Using the spin of an open shell in a 2-RDM bound: 5 electrons in 5 orbitals of H₃C···H···N=CH₂ with H1 1.31 Å from C2 and 1.25 Å from N

The reacting complex H₃C···H···N=CH₂, with H1 1.31 Å from C2 and 1.25 Å from N, in a straight line. Bond lengths in Å: C2–H5 1.08. We keep 5 electrons in 5 localized ROHF/6-31G* orbitals of the doublet, and freeze the other 20. Filled in the mean field: 1 = σ(C2–H5), 2 = σ(C2–H1–N). Half filled: 3 = sp(C2) + p(N). Empty: 4 = σ*(C2–H5), 5 = σ*(C2–H1–N).

H = Σ h_pq E_pq + ½ Σ (pq|rs)(E_pq E_rs − δ_qr E_ps), where E_pq = a_p†a_q + b_p†b_q, and a and b annihilate up and down electrons. Our bounds are for this finite model, defined by these rounded integrals, with h_pq = h_qp, (pq|rs) = (qp|rs) = (rs|pq) and all others zero. Repulsion integrals under 12 were replaced by their mean field. All energies are in millihartree.
h11 = −2286, h22 = −2228, h33 = −1623, h44 = −1402, h55 = −1376, h12 = −106, h13 = −37, h14 = −178, h15 = −56, h23 = −166, h24 = −44, h25 = 34, h34 = −31, h35 = −193, h45 = −7
(11|11) = 690, (11|22) = 346, (11|33) = 270, (11|44) = 633, (11|55) = 359, (22|22) = 560, (22|33) = 418, (22|44) = 349, (22|55) = 573, (33|33) = 474, (33|44) = 270, (33|55) = 438, (44|44) = 632, (44|55) = 363, (55|55) = 625
(12|12) = 13, (13|13) = 12, (14|14) = 153, (15|15) = 14, (23|23) = 118, (24|24) = 13, (25|25) = 125, (35|35) = 86, (45|45) = 14
(11|12) = 13, (11|13) = −15, (11|15) = 18, (11|23) = 98, (11|24) = 22, (11|25) = 49, (11|34) = 15, (11|35) = 87, (22|12) = 20, (22|13) = 22, (22|14) = 68, (22|15) = 19, (22|23) = 38, (22|25) = −75, (22|35) = 19, (33|13) = 20, (33|14) = 43, (33|23) = −68, (33|35) = −64, (44|13) = −16, (44|14) = −12, (44|15) = 13, (44|23) = 101, (44|24) = 15, (44|25) = 52, (44|35) = 90, (55|12) = 16, (55|13) = 19, (55|14) = 76, (55|15) = 17, (55|23) = 23, (55|25) = −88
(12|15) = 12, (12|23) = 12, (14|23) = 33, (14|25) = 22, (14|34) = −13, (14|35) = 31, (23|25) = 19, (23|35) = 90, (24|45) = 12, (25|35) = 18

How cheaply can we narrow the window on the energy E of the lowest doublet, and how much comes from its spin alone? The variational 2-RDM (two-electron reduced density matrix) lower bound, or bootstrap, is a semidefinite program. Its unknowns are the one- and two-body moments (expectation values), and it minimizes ⟨H⟩ under conditions that the true state meets. The moments that it finds, the minimizer, need not be those of any state. They can be taken real, and averaged over spin rotations. For an open shell, averaging over rotations makes the program smaller but the bound weaker. We start with the sum rules ⟨N⟩ = 5, ⟨E_pq N⟩ = 5⟨E_pq⟩ and ⟨S²⟩ = ¾, and with ⟨O†O⟩ ≥ 0 for every O that removes two electrons (the P condition), adds two (Q) or moves one (G). Our plan from the start is to take the state with Sz = S in place of the average over rotations. In the first step we compare that with some cheap conditions, and then we set a target for the gap. At each later step we try further conditions, going on to larger ones, up to a limit, if none gains much. We shortlist them by their results, and from that list keep the cheapest that meets the target, or else the cheapest that gains at least three quarters as much as the best.

For orbital 1, say, α1 = a1†a1, β1 = b1†b1, α1′ = 1 − α1, n1 = E11, m1 = 2 − n1, S1 is its spin, and z1 and s1 project on zero and single occupation. A configuration lists the number of electrons in each orbital. The upper bound comes from a trial state, here the lowest doublet eigenvector, at −6835.695. Its main configurations, with their weights rounded down, are 22100 97.1%, 21101 1.3%, 02120 0.72%, 20102 0.50%, 21200 0.08%, 11210 0.06%. Numbers are computed in floating point unless they are called proved. Proved bounds are rounded outwards. Unproved energies and gains can be off by 1 in their last digit, as we round them so that they add up. Working uses the printed numbers, an expectation value given without working uses the unrounded moments, and a 0 may be a small number rounded.

Step 1. P, Q and G give −6839.874, which leaves a gap of 4.179. We show a few of the moments, rounded, in units of 10⁻⁴. We mostly pick ones that differ a lot from the trial state's, or that a test below depends on.
moment | meaning | trial state | minimizer
z2 | σ(C2–H1–N) empty | 53 | 109
m1n4 | holes in σ(C2–H5) times electrons in σ*(C2–H5) | 313 | 386
S1·S2 | spin correlation of σ(C2–H5) and σ(C2–H1–N) | 0 | 10
S1·S3 | spin correlation of σ(C2–H5) and orbital 3 | 0 | 44
S3·S4 | spin correlation of orbital 3 and σ*(C2–H5) | 0 | 42
E41² | a pair from σ(C2–H5) to σ*(C2–H5) | −1716 | −1831
E52² | a pair from σ(C2–H1–N) to σ*(C2–H1–N) | −1413 | −1637
Against the trial state, the minimizer changes the terms of H that move no electrons by +4.18. Among the others, it saves most on moving a pair from σ(C2–H1–N) to σ*(C2–H1–N) (−2.80), then a pair from σ(C2–H5) to σ*(C2–H5) (−1.75), then two electrons from σ(C2–H5) and σ(C2–H1–N) to σ*(C2–H5) and σ*(C2–H1–N) (−1.43).

In this step we search separately for inequalities that involve the total spin, and reserve up to two numbered tests for them, even if other kinds of test promise more. To find the other numbered tests, we scan thousands of simple inequalities and equations at the minimizer, and pick a few that it breaks, favouring short ones with a large estimated gain. For contrast, we sometimes add one that it meets.

(1) While σ(C2–H5) holds one electron, the other orbitals have spin 0 or 1, to make ½ in all. Then S1·S = ½(S² + S1² − (S − S1)²) is ¾ or −¼. So S1·S ≤ ¾ s1.
⟨S1·S⟩ = ⟨¾ s1 + S1·S2 + S1·S3 + S1·S4 + S1·S5⟩ = ¾(29) + 10 + 44 + (−13) + 1 ≈ 64
⟨¾ s1 − S1·S⟩ = ¾(29) − 64 ≈ −42, which is impossible. The trial state gives 10.1. Mixing in 42/52.1 ≈ 81% of the trial state would repair it, so alone it can close at most that much of the gap.

(2) Let T = S1 + S4, the spin of σ(C2–H5) and σ*(C2–H5), and R = S − T. They must couple to spin ½, so T·S = ½(S² + T² − R²) is 0 if T² = 0, and otherwise has these ranges: T² = ¾, −¼ to ¾; T² = 2, −½ to 1. So T² − T·S ≥ 0.
⟨T·R⟩ = ⟨S1·S2 + S1·S3 + S1·S5 + S2·S4 + S3·S4 + S4·S5⟩ = 10 + 44 + 1 + (−3) + 42 + 8 = 102
With T·S = T² + T·R, ⟨T² − T·S⟩ = ⟨−T·R⟩ = −102, which is impossible. The trial state gives 0.4.

(3) X = β3 + α4 − α1′ takes integer values, so X(X − 1) ≥ 0.
⟨½X(X − 1)⟩ = ⟨α1′ − α1′β3 − α1′α4 + β3α4⟩ = 105 − 68 − 101 + 36 = −28, which is impossible. The trial state gives 0.5.

Erdahl's T1 condition is ⟨O†O + OO†⟩ ≥ 0 for any sum O of products of three annihilators. The three-body terms cancel. T2 is like T1, but for products of a creator followed by two annihilators. Braces limit O to some orbitals. Three sets in braces give the orbitals for each of O's three factors. We can ask that a few orbitals have a positive reduced density matrix, with only the electron numbers and spins that the other orbitals can complete. Its higher moments are new unknowns, shared with any other condition on those orbitals.
A condition's cost is its number of Lagrange multipliers: one for an equation or inequality, and r(r + 1)/2 for each spin block with r rows, which makes 1000 for P, Q and G. Its least eigenvalue is that of its matrix at the current minimizer, in the moments' units, with a row for each distinct product of operators. Its gain is the rise in the bound when we add it and solve again. A density matrix has a row for each allowed state. Higher moments are chosen to make the least eigenvalue as large as possible, even where kept conditions share them.
Instead of averaging over rotations, we can take the member |ψ⟩ of the multiplet with Sz = S. Its up and down moments are then separate unknowns, the sum rules say that N↑ − 3, N↓ − 2 and S₊ = Σ a_p†b_p annihilate it, and each block has one change in Sz instead of one spin.
To search for good orbitals for a type of condition, we estimate the gains of many choices, solve with up to three of the most promising, and list the best. Other candidates may just take the orbitals of a numbered test. In all we solve with 16 conditions, and list 10.
condition | cost | least eigenvalue | gain
(3) alone | 1 | – | 0.820
(1) alone | 1 | – | 0.115
(1) for every choice of orbitals | 5 | – | 0.780
(2) for every choice of orbitals | 10 | – | 1.442
(3) for every choice of orbitals | 30 | – | 1.064
T2 on {2,3,5}†{3}{2,5} | 99 | −65 | 2.209
density matrix of {2,3,5} | 103 | −4.7 | 2.889
T1 on {1,2}{4,5}{3,4,5} | 157 | −57 | 1.764
T1 on {1,2,3,5} | 220 | −37 | 2.977
P, Q and G for Sz = S | 2795 | – | 3.747
Taking Sz = S gains most in this table, but we put a low cap on the others' cost. Adding all of T1 instead would gain 3.829 at a cost of 875. As planned, we take Sz = S from now on, and the gap falls to 0.432. We set a target of 0.05.

Step 2.
moment | meaning | trial state | minimizer
m1n4 | holes in σ(C2–H5) times electrons in σ*(C2–H5) | 313 | 323
n4n5 | electrons in σ*(C2–H5) times electrons in σ*(C2–H1–N) | 11 | 76
α1 − β1 | spin density of σ(C2–H5) | 2 | 4
α3 − β3 | spin density of orbital 3 | 9794 | 9791
S1·S3 | spin correlation of σ(C2–H5) and orbital 3 | 0 | 9

The negative eigenvalues of the whole T1 matrix, over spin orbitals, add up to −220 in those units, with most weight on products of the orbitals 134 (17%), 124 (12%), 145 (11%) and 245 (7%). Those of T2 add up to −1069, led by 4†34 (5%), 1†13 (5%), 3†14 (4%) and 5†14 (4%).

(4) In a doublet, the spins of orbital 3 and σ*(C2–H5) are correlated equally along every axis, since 3 S3z S4z − S3·S4 has spin 2, which can't couple ½ to ½.
⟨3 S3z S4z − S3·S4⟩ = ⟨½ α3α4 − ½ β3α4 − ½ α3β4 + a3†b4†b3a4 + ½ β3β4⟩ = ½(54) − ½(32) − ½(73) + 1 + ½(13) = −18, which is impossible.

(5) The spin of orbital 3 can couple to σ(C2–H5) only while that holds one electron, and S1·S3 is −¾ in a singlet and ¼ in a triplet. So S1·S3 ≤ ¼ s1.
⟨¼ s1 − S1·S3⟩ = ¼(17) − 9 = −4.75, which is impossible. The trial state gives 3.9. So alone it can close at most 4.75/8.65 ≈ 55% of the gap.

(6) This tests the amplitude for moving a pair from σ(C2–H5) to σ(C2–H1–N) with the T1 operators u = a1b1b4 and v = a2b2b4, writing (u,v) for ⟨u†v + vu†⟩.
(u,u) = ⟨α1β1β4 + α1′β1′β4′⟩ = ⟨β4 + α1′β1′ − α1′β4 − β1′β4⟩ = 85 + 77 − 76 − 85 = 1
(v,v) = ⟨α2β2β4 + α2′β2′β4′⟩ = ⟨β4 + α2′β2′ − α2′β4 − β2′β4⟩ = 85 + 55 − 8 − 21 = 111
(u,v) = ⟨a2†b2†b1a1⟩ = 20
For O = 7u − v, (O,O) = 49(1) + 111 − 14(20) = −120, which is impossible. The trial state gives 48.

T2′ extends T2 by letting each of its two squares add its own single annihilators, on any of the same orbitals, to O. Spin-resolved P, Q and G count only the part of O|ψ⟩ whose spin equals its Sz = M ≥ 0. With O′ = [S₊, O] and O″ = [S₊, O′], its squared norm is ⟨O†O⟩ − ⟨O′†O′⟩/(2M + 2) + ⟨O″†O″⟩/(2(2M + 2)(2M + 3)). The quadrupole sum rules say that all two-body operators of spin 2 have zero expectation in a doublet.
We solve with 16 conditions, and list 11.
condition | cost | least eigenvalue | gain
(5) alone | 1 | – | 0.003
(6) with any coefficients | 3 | −2.7 | 0.035
quadrupole sum rules | 55 | – | 0.054
T1 on {1,2,4} | 92 | −14 | 0.096
T2 on {1,3} | 116 | −11 | 0.004
spin-resolved Q | 380 | −22 | 0.038
spin-resolved P | 380 | −7.0 | 0.014
T2′ on {1,2,3}†{4}{1,4} | 432 | −19 | 0.015
T2 on {1,2,3,5}†{1,4}{1,4} | 440 | −21 | 0.039
T1 on {3}{3,4,5}{1,2,4,5} | 492 | −17 | 0.097
spin-resolved G | 1600 | −36 | 0.085
We keep T1 on {1,2,4}, and the gap falls to 0.336.

Step 3. The unit is now 10⁻⁵.
moment | meaning | trial state | minimizer
m1n5 | holes in σ(C2–H5) times electrons in σ*(C2–H1–N) | 124 | 687
n4n5 | electrons in σ*(C2–H5) times electrons in σ*(C2–H1–N) | 108 | 677
α1 − β1 | spin density of σ(C2–H5) | 20 | 45
α3 − β3 | spin density of orbital 3 | 97941 | 97909
E51² | a pair from σ(C2–H5) to σ*(C2–H1–N) | −882 | −2099

The negative eigenvalues of T1 add up to −1444, led by 125 (15%), 334 (11%), 134 (11%) and 145 (10%). Those of T2 add up to −6577, led by 4†14 (5%), 4†25 (4%), 3†14 (4%) and 1†14 (4%).

(7) W = 3 S1·S4 − 5 S4·S5 vanishes unless σ*(C2–H5) has an unpaired electron. If only orbital 1 has one too, W ≥ −9/4, and if only 5 has, W ≥ −5/4. If both have, W is −½ in the quartet and −3 or 4 in the doublets. So W ≥ −3 s4.
⟨3 s4 + 3 S1·S4 − 5 S4·S5⟩ = 3(170) + 3(−100) − 5(31) = 55, so it holds. The trial state gives 100.

(8) In a doublet, the spins of σ(C2–H1–N) and σ*(C2–H1–N) are correlated equally along every axis, since 3 S2z S5z − S2·S5 has spin 2, which can't couple ½ to ½.
⟨3 S2z S5z − S2·S5⟩ = ⟨−½ α2′α5 + ½ β2′α5 + ½ α2′β5 + a2†b5†b2a5 − ½ β2′β5⟩ = −½(747) + ½(1441) + ½(523) + (−213) − ½(808) = −8.5, which is impossible.

We solve with 14 conditions, and list 11.
condition | cost | least eigenvalue | gain
(7) alone | 1 | – | 0.000
quadrupole sum rules | 55 | – | 0.038
T1 on {1,3,4} | 92 | −47 | 0.022
T2 on {1,3,4}†{1}{4} | 102 | −27 | 0.006
T2 on {4,5} | 116 | −8.4 | 0.000
T1 on {3}{3,5}{1,2,5} | 116 | −15 | 0.018
spin-resolved Q | 380 | −96 | 0.027
spin-resolved P | 380 | −106 | 0.014
T2′ on {1,3,4,5}†{1}{4} | 440 | −38 | 0.009
T1 on {3}{3,4,5}{1,2,4,5} | 492 | −135 | 0.070
spin-resolved G | 1600 | −176 | 0.076
We keep T1 on {3}{3,4,5}{1,2,4,5}, and the gap falls to 0.266.

Step 4. The unit is now 10⁻⁴.
moment | meaning | trial state | minimizer
m1m2 | holes in σ(C2–H5) times holes in σ(C2–H1–N) | 15 | 47
m2n5 | holes in σ(C2–H1–N) times electrons in σ*(C2–H1–N) | 348 | 352
α1 − β1 | spin density of σ(C2–H5) | 2 | 4
α3 − β3 | spin density of orbital 3 | 9794 | 9790
E51² | a pair from σ(C2–H5) to σ*(C2–H1–N) | −88 | −196
Against the trial state, the minimizer changes the terms of H that move no electrons by +0.603. Among the others, it saves most on moving a pair from σ(C2–H5) to σ*(C2–H1–N) (−0.151), then a pair from σ(C2–H5) to σ*(C2–H5) (−0.120), then an electron from σ(C2–H1–N) to σ*(C2–H1–N) (−0.118).

The negative eigenvalues of T1 add up to −82, led by 245 (12%), 125 (9%), 145 (9%) and 124 (8%). Those of T2 add up to −365, led by 5†14 (5%), 1†25 (5%), 1†14 (4%) and 2†14 (4%).

(9) This tests the amplitude for moving an electron from σ(C2–H1–N) to orbital 3 with the T1 operators u = a2b2b5, v = b2b3a5 and w = a1b1b5.
(u,u) = ⟨α2β2β5 + α2′β2′β5′⟩ = ⟨β5 + α2′β2′ − α2′β5 − β2′β5⟩ = 81 + 53 − 52 − 80 = 2
(v,v) = ⟨β2β3α5 + β2′β3′α5′⟩ = ⟨β2′ − β2′β3 − β2′α5 + β3α5⟩ = 188 − 109 − 145 + 93 = 27
(w,w) = ⟨α1β1β5 + α1′β1′β5′⟩ = ⟨β5 + α1′β1′ − α1′β5 − β1′β5⟩ = 81 + 77 − 6 − 8 = 144
(u,v) = ⟨a5†b3†b5a2⟩ = 7
(u,w) = ⟨a2†b2†b1a1⟩ = 13
(v,w) = 0
For O = 13u − 3v − w, (O,O) = 169(2) + 9(27) + 144 − 78(7) − 26(13) + 6(0) = −159, which is impossible. The trial state gives 65.

We solve with 21 conditions, and list 12. From a long list like this one we also drop some at random, but never the best of all.
condition | cost | least eigenvalue | gain
quadrupole sum rules | 55 | – | 0.019
T1 on {1}{3,4}{1,3,4} | 58 | −1.8 | 0.009
T1 on {1,3,4} | 92 | −1.8 | 0.010
(9) for every choice of orbitals | 120 | – | 0.009
T1 on {5}{1,2}{1,2,3} | 144 | −1.6 | 0.031
spin-resolved Q | 380 | −5.3 | 0.010
spin-resolved P | 380 | −1.9 | 0.006
T2 on {2,3,5}†{5}{2,3} | 384 | −0.61 | 0.005
T1 on {1,2,3,5} | 620 | −3.2 | 0.092
T2′ on {1,2,5}†{4}{1,2} | 744 | −1.6 | 0.013
density matrices of {1,2,4}, {1,3,4}, {1,4,5} and {2,3,5} | 820 | – | 0.122
spin-resolved G | 1600 | −6.8 | 0.039
We keep T1 on {1,2,3,5}, and the gap falls to 0.174.

Step 5. The unit is now 10⁻⁶.
moment | meaning | trial state | minimizer
m1n4 | holes in σ(C2–H5) times electrons in σ*(C2–H5) | 31310 | 31715
m2n4 | holes in σ(C2–H1–N) times electrons in σ*(C2–H5) | 1587 | 3335
α2 − β2 | spin density of σ(C2–H1–N) | 11173 | 11256
α3 − β3 | spin density of orbital 3 | 979407 | 979173
E31E42 | electrons from σ(C2–H5) to orbital 3 and from σ(C2–H1–N) to σ*(C2–H5) | 18376 | 22659

The negative eigenvalues of T1 add up to −4484, led by 124 (12%), 245 (11%), 145 (10%) and 125 (9%). Those of T2 add up to −19700, led by 4†14 (6%), 2†14 (5%), 5†14 (5%) and 1†14 (4%).

(10) In a doublet, the spins of σ(C2–H5) and σ*(C2–H5) are correlated equally along every axis, since 3 S1z S4z − S1·S4 has spin 2, which can't couple ½ to ½.
⟨3 S1z S4z − S1·S4⟩ = ⟨−½ α1′α4 + ½ β1′α4 + ½ α1′β4 + a1†b4†b1a4 − ½ β1′β4⟩ = −½(8209) + ½(7667) + ½(7502) + 664 − ½(8336) = −24, which is impossible.

(11) This tests the amplitude for moving a pair from σ(C2–H5) to σ(C2–H1–N) with the T1 operators u = a1b1b4, v = b1a3b4, w = b1b4a5 and x = a2b2b4.
(u,u) = ⟨α1β1β4 + α1′β1′β4′⟩ = ⟨β4 + α1′β1′ − α1′β4 − β1′β4⟩ = 83
(v,v) = ⟨β1α3β4 + β1′α3′β4′⟩ = ⟨β1′ − β1′α3 − β1′β4 + α3β4⟩ = 61
(w,w) = ⟨β1β4α5 + β1′β4′α5′⟩ = ⟨β1′ − β1′β4 − β1′α5 + β4α5⟩ = 86
(x,x) = ⟨α2β2β4 + α2′β2′β4′⟩ = ⟨β4 + α2′β2′ − α2′β4 − β2′β4⟩ = 12112
(u,v) = ⟨a3†a1β1′ − a3†a1β4⟩ = −58
(u,w) = ⟨−a5†a1β1′ + a5†a1β4⟩ = 42
(u,x) = ⟨a2†b2†b1a1⟩ = 988
(v,w) = ⟨a5†a3β1′ − a5†a3β4⟩ = 52
(v,x) = ⟨−a3†b1†b2a2⟩ = 218
(w,x) = ⟨a5†b1†b2a2⟩ = 295
For O = 11u + 9v − 5w − x, (O,O) = 121(83) + 81(61) + 25(86) + 12112 + 198(−58) − 110(42) − 22(988) − 90(52) − 18(218) + 10(295) = −14248, which is impossible. The trial state gives 4653.

We solve with 19 conditions, and list 12.
condition | cost | least eigenvalue | gain
(11) with any coefficients | 10 | −63 | 0.004
quadrupole sum rules | 55 | – | 0.019
T2 on {1,2} | 116 | 622 | 0.000
T2′ on {2,3,4}†{1}{4} | 318 | −41 | 0.001
spin-resolved P | 380 | −81 | 0.002
spin-resolved Q | 380 | −93 | 0.003
T1 on {1,2,4,5} | 620 | −214 | 0.013
density matrices of {1,2,4}, {1,3,4}, {1,4,5} and {2,3,5} | 820 | – | 0.048
T2 on {1,2,3,4}†{4}{1,2,4} | 884 | −117 | 0.004
spin-resolved G | 1600 | −289 | 0.026
all of T1 | 2660 | −495 | 0.124
T2 on {1,2,3,4,5}†{2,3}{3,5} | 2790 | −166 | 0.010
We keep all of T1, and the gap falls to 0.050.

That meets the target, to these digits. All three spin-resolved conditions and the quadrupole sum rules, in place of our additions, would leave 0.309. Leaving out each addition in turn would lose 0.000, 0.000, 0.000 and 0.124. For comparison, P, Q and G for Sz = S would leave 0.002 with all of T2′ at a cost of 36960.

For the conditions that we kept, the Lagrange multipliers write H as a constant plus terms with nonnegative expectation values (a sum-of-squares certificate, too long to print). Rounding them and the trial state, checking in exact arithmetic and rounding the result outwards proves −6835.745 ≤ E ≤ −6835.694. Strictly, that window is slightly wider than the target.
Evaluating the certificate in the trial state shows where the remaining gap is, rounded so as to add up: 0.001 in P, 0.003 in Q, 0.033 in G and 0.013 in all of T1. The other conditions have under 0.001 each.